Quantum Max Cut on a closed ladder of 8 rungs with crossed diagonals

On 16 qubits, hᵢⱼ = (1 − SWAPᵢⱼ)/2 projects on a singlet. Bound the top eigenvalue λ of Σ hᵢⱼ over the 40 edges 1–2, 1–8, 1–9, 1–10, 1–16, 2–3, 2–9, 2–10, 2–11, 3–4, 3–10, 3–11, 3–12, 4–5, 4–11, 4–12, 4–13, 5–6, 5–12, 5–13, 5–14, 6–7, 6–13, 6–14, 6–15, 7–8, 7–14, 7–15, 7–16, 8–9, 8–15, 8–16, 9–10, 9–16, 10–11, 11–12, 12–13, 13–14, 14–15, 15–16.

Bounds are rounded outwards (lower ones down, upper ones up). Percentages come from the printed bounds, and the share of λ that the matching achieves is rounded down.

Any state's score bounds λ from below. A maximum cut, {1,3,5,7,9,11,13,15} | {2,4,6,8,10,12,14,16}, misses 1–9, 2–10, 3–11, 4–12, 5–13, 6–14, 7–15, 8–16, and scores 32/2 as a product state. Singlets on the matching 1–16, 2–11, 3–12, 4–13, 5–14, 6–15, 7–8, 9–10 leave 1/4 on the other edges, and score 8 + 32/4 = 16.

From above, a star of d edges has Σh ≤ (d+1)/2, so the positive parts of 2⟨h⟩ − 1 form a fractional matching. Its dual, yᵢ + yⱼ ≥ 1 with y = 1/2 on every vertex, gives λ ≤ (40 + 8)/2 = 24.

Squares of Hermitian operators are nonnegative, and expand by h² = h and {hᵢⱼ, hᵢₖ} = (hᵢⱼ + hᵢₖ − hⱼₖ)/2. Images are under the 4096 symmetries generated by (3 11), (8 16), (7 15), (6 14), (5 13), (4 12), (1 2)(3 8)(4 7)(5 6)(9 10)(11 16)(12 15)(13 14) and (1 8 7 6 5 4 3 2)(9 16 15 14 13 12 11 10).
  (5 − 2(h₁,₂ + h₁,₈ + h₁,₁₀ + h₁,₁₆) − 3h₁,₉)² = 25 − 7(h₁,₂ + h₁,₈ + h₁,₁₀ + h₁,₁₆) − 9h₁,₉ − 2(h₂,₈ + h₂,₁₀ + h₂,₁₆ + h₈,₁₀ + h₈,₁₆ + h₁₀,₁₆) − 3(h₂,₉ + h₈,₉ + h₉,₁₀ + h₉,₁₆), weight 1, 16 images
The weighted sum is ≥ 0, with constant 16×25 = 400. Dropping non-edges, each coefficient of −h should reach 20:
  32 edges like 1–2: 2×7 + 2×3 = 20
  8 edges like 1–9: 2×9 + 4×2 = 26
So λ ≤ 400/20 = 20.

Diagonalization certifies 19.3369 ≤ λ ≤ 19.3370. Measured from the lower end, the stars are 24% off and these squares 3.4%. At level k of a hierarchy, a semidefinite program finds the best sum of squares of degree-k polynomials in Paulis or swaps:
  Pauli level 1 (5 moments): λ ≤ 28.0001, 45% off
  swap level 1 (59 moments, 0.1 s): λ ≤ 19.5174, 0.93% off
  Pauli level 2 (59 moments, 0.1 s): λ ≤ 19.4293, 0.48% off

Uncertified ⟨h⟩ at swap level 1 (in brackets, the top eigenstate), for one edge of each symmetry class: 0.61 (0.60) on 1–2, 0.00 (0.00) on 1–9.

Total spin 8 scores 0. For each lower total spin S, the top eigenvalue, and its bound from swap level 1 with ⟨hS²⟩ = S(S+1)⟨h⟩ imposed:
  S = 7, irrep [15,1], dimension 16 − 1 = 15: 4; bound 4.149
  S = 6, irrep [14,2], dimension 120 − 16 = 104: 7.702; bound 8.063
  S = 5, irrep [13,3], dimension 560 − 120 = 440: 10.917; bound 11.386
  S = 4, irrep [12,4], dimension 1820 − 560 = 1260: 13.638; bound 14.096
  S = 3, irrep [11,5], dimension 4368 − 1820 = 2548: 15.876; bound 16.265
  S = 2, irrep [10,6], dimension 8008 − 4368 = 3640: 17.597; bound 17.891
  S = 1, irrep [9,7], dimension 11440 − 8008 = 3432: 18.743; bound 18.976
  S = 0, irrep [8,8], dimension 12870 − 11440 = 1430: 19.337; bound 19.518
Only S = 0 has a bound reaching λ.

By the printed squares alone, the matching achieves 16/20 ≥ 80.0% of λ.